Order of two Bloch levels at Γ in a square lattice with plane group p4gm

A particle in the infinite continuum has H = −∇² + V, with

V = −0.2 C₁ − 0.5 C₂ + 0.5 C₃
C₁ = cos 2x + cos 2y
C₂ = sin 2x sin y − sin x sin 2y
C₃ = cos 2x cos 2y

Lengths are in units of a/2π and energies of (2πħ/a)²/2m, for a square of side a. Reciprocal vectors G = (h, j) have integer entries, and |G|² = h² + j².

At Bloch vector k = (0, 0), sector A is odd under (x, y) → (−x + π, y + π) and (y + π, x + π). Sector B is even under (−x + π, y + π), and odd under (x + π, −y + π). Bound their lowest levels, E_A and E_B, and Δ = E_B − E_A.

Bounds are rounded outwards (lower ones down, upper ones up), and each term in a sum's upper bound is rounded up. Percentages, and bounds on Δ for this V, come from the printed numbers.

Term by term V ≥ −(0.2×2 + 0.5×2 + 0.5×1) = −1.9, and subdividing the cell proves V ≥ v = −0.719.

Sector A has symmetrized waves of kinetic energy 1, 5, 9, …, of which five are needed.

function | kinetic energy t | mean square
f₁ = cos x + cos y | 1 | 1
f₂ = cos 2x cos y + cos x cos 2y | 5 | 1/2
f₃ = cos 3x + cos 3y | 9 | 1
f₄ = sin 3x sin y − sin x sin 3y | 10 | 1/2
f₅ = cos 3x cos 2y + cos 2x cos 3y | 13 | 1/2

C₁f₁ = (1/2) f₁ + f₂ + (1/2) f₃
C₂f₁ = (1/2) f₄
C₃f₁ = (1/2) f₂ + (1/2) f₅
Vf₁ = −0.1 f₁ + 0.05 f₂ − 0.1 f₃ − 0.25 f₄ + 0.25 f₅

So f₁ has energy θ = 1 − 0.1 = 0.9, and squared couplings (after normalization) w₂ = 0.05²/2 = 0.00125, w₃ = 0.1² = 0.01, w₄ = 0.25²/2 = 0.03125 and w₅ = 0.25²/2 = 0.03125. Orthogonal to f₁, H ≥ t + v ≥ 5 − 0.719 = 4.281. By the Schur complement, any E below 4.281 with Σ w/(t + v − E) ≤ θ − E is a lower bound. At E = 0.8917 the sum is 0.00125/3.3893 + 0.01/7.3893 + 0.03125/8.3893 + 0.03125/11.3893 ≤ 0.00037 + 0.00136 + 0.00373 + 0.00275 = 0.00821, and θ − E = 0.0083, so E_A ≥ 0.8917. Temple's inequality, with variance Σw = 0.07375 and the second level at least 4.281, gives 0.9 − 0.07375/3.381 ≥ 0.8781. V averages −0.025 in f₄, so f₁ + u f₄ has energy (0.9 − 0.25 u + 4.9875 u²)/(1 + 0.5 u²), and u = 0.028 gives E_A ≤ 0.8966.

Sector B starts at t = 1, 2, 4, …, of which eight are needed.

function | t | mean square
g₁ = sin x | 1 | 1/2
g₂ = cos x sin y | 2 | 1/4
g₃ = sin 2y | 4 | 1/2
g₄ = sin x cos 2y | 5 | 1/4
g₅ = cos 2x sin 2y | 8 | 1/4
g₆ = sin 3x | 9 | 1/2
g₇ = cos 3x sin y | 10 | 1/4
g₈ = sin 3x cos 2y | 13 | 1/4

C₁g₁ = −(1/2) g₁ + g₄ + (1/2) g₆
C₂g₁ = (1/2) g₂ − (1/2) g₃ + (1/2) g₅ − (1/2) g₇
C₃g₁ = −(1/2) g₄ + (1/2) g₈
Vg₁ = 0.1 g₁ − 0.25 g₂ + 0.25 g₃ − 0.45 g₄ − 0.25 g₅ − 0.1 g₆ + 0.25 g₇ + 0.25 g₈

Here θ = 1 + 0.1 = 1.1, and w₂ = 0.25²/2 = 0.03125, w₃ = 0.25² = 0.0625, w₄ = 0.45²/2 = 0.10125, w₅ = 0.25²/2 = 0.03125, w₆ = 0.1² = 0.01, w₇ = 0.25²/2 = 0.03125 and w₈ = 0.25²/2 = 0.03125. E must stay below 2 − 0.719 = 1.281. At E = 0.93 the sum is 0.03125/0.351 + 0.0625/2.351 + 0.10125/3.351 + 0.03125/6.351 + 0.01/7.351 + 0.03125/8.351 + 0.03125/11.351 ≤ 0.090 + 0.027 + 0.031 + 0.005 + 0.002 + 0.004 + 0.003 = 0.162, and θ − E = 0.17, so E_B ≥ 0.93. Temple's inequality, with variance Σw = 0.29875, gives 1.1 − 0.29875/0.181 ≥ −0.56. V averages −0.125 in g₂, so g₁ + u g₂ has energy (1.1 − 0.25 u + 0.9375 u²)/(1 + 0.5 u²), and u = 0.31 gives E_B ≤ 1.07.

So far 0.0334 ≤ Δ ≤ 0.1783, which already puts A lower. Now let P project on a sector's n functions of least kinetic energy, listed above or not. Ritz's upper bound ignores the rest. Schur's lower bound keeps the couplings to them, but lowers V to −0.719 among them. Aronszajn's lowers W = V + 0.719 ≥ 0 to WP(PWP)⁻¹PW, and also bounds the second level, which Temple's inequality needs.

sector | n | Ritz (upper) | Schur | Aronszajn | Temple | (upper − best lower)/splitting | time
A | 1 | 0.9000 | 0.8918 | 0.8919 | 0.8782 | 6.8% | 2 ms
A | 3 | 0.8985 | 0.8918 | 0.8920 | 0.8825 | 5.5% | 2 ms
A | 7 | 0.8923846 | 0.8923807 | 0.8923807 | 0.8923597 | 0.0033% | 2 ms
A | 16 | 0.89238087 | 0.89238086 | 0.89238086 | 0.89238086 | 8.4×10⁻⁶% | 2 ms
B | 1 | 1.10 | 0.93 | 0.96 | 0.05 | 118% | 3 ms
B | 3 | 1.042 | 1.003 | 1.005 | 0.821 | 31% | 7 ms
B | 7 | 1.0157 | 1.0104 | 1.0104 | 0.9534 | 4.5% | 3 ms
B | 17 | 1.0107710 | 1.0107643 | 1.0107644 | 1.0105772 | 0.0056% | 4 ms
B | 40 | 1.01076461 | 1.01076460 | 1.01076460 | 1.01076452 | 8.4×10⁻⁶% | 5 ms

Hence 0.11838373 ≤ Δ ≤ 0.11838375, and A is lower. Among all the levels at this k (uncertified), E_A is band 3 and E_B is shared by bands 4 and 5.

First-order perturbation theory gives Δ = 0.2. Second order gives 0.9 − 0.00125/4 − 0.01/8 − 0.03125/9 − 0.03125/12 ≈ 0.892361 for A, which is provably too low, by about 0.017% of |Δ|. For B it gives 1.1 − 0.03125/1 − 0.0625/3 − 0.10125/4 − 0.03125/7 − 0.01/8 − 0.03125/9 − 0.03125/12 ≈ 1.010813, which is provably too high, by about 0.041% of |Δ|.

With λV in place of V, the two unrounded second-order sums predict Δ ≈ 0.2 λ − 0.08155 λ².

λ | predicted | certified Δ
−1 | −0.282 | [−0.278, −0.277]
0.25 | 0.0449 | [0.0448, 0.0449]
0.5 | 0.0796 | [0.0794, 0.0795]
1 | 0.118 | [0.118, 0.119]
2 | 0.0738 | [0.0928, 0.0929]
4 | −0.505 | [−0.194, −0.193]

By continuity the two levels cross between λ = 2 and 4.